Magnetization steps of spins 1 on a triangulated polyhedron with 10 vertices

All 10 sites have spin s = 1. H = Σ J Sᵢ·Sⱼ over 24 bonds:
J = 1 on the path 1–2–…–10, 1–4, 1–6, 1–10, 2–4, 2–10, 3–9, 3–10, 4–6, 4–9, 5–7, 5–9, 6–8, 6–10, 7–9, 8–10
Bound the lowest energy E(S) of each total spin. With M the total Sᶻ, which M are provably the ground state's in H − hM?

Bounds on E(S) are rounded outwards (lower ones down, upper ones up), and the largest ε is rounded up. Gaps, steps and percentages come from the printed numbers.

The polarized state has E(10) = 24×1 = 24. A magnon Σ uᵢS⁻ᵢ lowers this by ε if εuᵢ = Σⱼ J sⱼ(uᵢ − uⱼ). Here Σⱼ J sⱼ is 4 on {1,2,3,5,7,8} and 6 on {4,6,9,10}, which leads to ε(ε − 5)(ε − 7)(ε² − 10ε + 23)²(ε³ − 16ε² + 75ε − 96) = 0. The largest ε is the top root of ε³ − 16ε² + 75ε − 96, just under 8.5189. With each spin split into 2s spins 1/2, magnons are bosons whose hard cores and SᶻSᶻ repulsion (J > 0) only raise the energy, so E(10 − k) ≥ 24 − 8.5189k, and ε is the saturation field.

For S = 6, split H − 6.4M into solvable pieces and their symmetry images, whose minima add up to a lower bound. S(A) sums the spins on the sites A, and a ⊗ b → c gives the sizes of two spins and of their sum. M′ is a piece's own M:
  0.2 S₁·S₂ − 0.4M′ is least at 1 ⊗ 1 → 1: 0.2×(−1) − 0.4×1 = −0.6; likewise S₂·S₃, S₅·S₇ and S₇·S₈
  0.2 S₄·S(1,2,3,5) − 0.8M′ is least at 1 ⊗ 4 → 3: 0.2×(−5) − 0.8×3 = −3.4; likewise S₆·S(1,5,7,8), S₉·S(3,5,7,8) and S₁₀·S(1,2,3,8)
  0.2 S(1,2,4)² − M′ is least at spin 2: 0.2×6 − 1×2 = −0.8 [8 images]
  0.2 S(1,4,6)² − 0.8M′ is least at spin 1: 0.2×2 − 0.8×1 = −0.4 [8 images]
  0.2 S(4,10)·S(6,9) − 0.4M′ is least at 2 ⊗ 2 → 1: 0.2×(−5) − 0.4×1 = −1.4
Bonds in several pieces get their full J: 2×0.4 + 0.2 = 1 on 1–2, 1–4, 1–6, 2–4, 4–6 (and bonds equivalent by symmetry). The pieces' fields total 2×1 + 5×0.8 + 0.4 = 6.4 on 1, 3, 4, 5, 6, 8, 9, 10; 4×1 + 2×0.8 + 2×0.4 = 6.4 on 2, 7. Subtract the squares' s(s+1) terms, 19.2. The sum is −4×0.6 − 4×3.4 − 8×0.8 − 8×0.4 − 1.4 − 19.2 = −46.2, so at M = S, E(S) ≥ −46.2 + 6.4S.

A moment bound minimizes ⟨H⟩ requiring only ⟨O†O⟩ ≥ 0 for spin polynomials O of a given degree (at degree 3, scalars and vectors on connected sites), and that S² acts as S(S+1) in the moments used. From degree 2 it also uses two facts about a sector's lowest state: ⟨[H, Sᵢ·Sⱼ×Sₖ]⟩ = 0, and ⟨[O, [H, O]]⟩ ≥ 0 for O = Σ c Sᵢ·Sⱼ. At S = 6 the sizes are 12 (<0.1 s), 197 (0.2 s) and 1624 (4 s) moments. Certified bounds on E(S), with the pieces retuned for each S:
S | multiplets | magnons ≥ | pieces ≥ | degree 1 ≥ | degree 2 ≥ | degree 3 ≥ | trial ≤
9 | 9 | 15.481 | 15.000 | 3.269 | 15.434 | 15.481 | 15.482
8 | 45 | 6.962 | 6.250 | −3.389 | 7.911 | 8.005 | 8.006
7 | 155 | −1.557 | −0.858 | −9.022 | 1.432 | 1.577 | 1.580
6 | 405 | −10.076 | −7.637 | −13.669 | −3.993 | −3.797 | −3.788
5 | 837 | −18.595 | −12.000 | −17.393 | −8.320 | −8.104 | −8.088
4 | 1398 | −27.114 | −16.000 | −20.258 | −11.622 | −11.400 | −11.374
3 | 1890 | −35.633 | −20.000 | −22.311 | −14.012 | −13.757 | −13.703
2 | 2025 | −44.152 | −22.000 | −23.566 | −15.585 | −15.325 | −15.269
1 | 1585 | −52.671 | −24.000 | −24.001 | −16.365 | −16.118 | −16.058
0 | 603 | −61.189 | −24.000 | −23.164 | −16.331 | −16.104 | −16.064

Relative to the spectrum's width, about 24 + 16.064 = 40.064, the worst gaps to the trial energies are 113% for magnons (at S = 0), 20% for pieces (at S = 1), 30% for degree 1 (at S = 9), 0.79% for degree 2 (at S = 2) and 0.15% for degree 3 (at S = 1).

M = S is lowest wherever its trial energy − hS is below the lower bound − hS′ of every other spin S′. That proves these steps below saturation:
  M = 1 between h = −16.058 + 16.104 = 0.046 and −15.325 + 16.058 = 0.733
  M = 2 between h = −15.269 + 16.118 = 0.849 and −13.757 + 15.269 = 1.512
  M = 3 between h = −13.703 + 15.325 = 1.622 and −11.4 + 13.703 = 2.303
  M = 4 between h = −11.374 + 13.757 = 2.383 and −8.104 + 11.374 = 3.27
  M = 5 between h = −8.088 + 11.4 = 3.312 and −3.797 + 8.088 = 4.291
  M = 6 between h = −3.788 + 8.104 = 4.316 and 1.577 + 3.788 = 5.365
  M = 7 between h = 1.58 + 3.797 = 5.377 and 8.005 − 1.58 = 6.425
  M = 8 between h = 8.006 − 1.577 = 6.429 and 15.481 − 8.006 = 7.475
  M = 9 between h = 15.482 − 8.005 = 7.477 and 24 − 15.482 = 8.518
The widest of these, at 3/5 of the full M, spans 12% of the saturation field. The table leaves M = 0 undecided.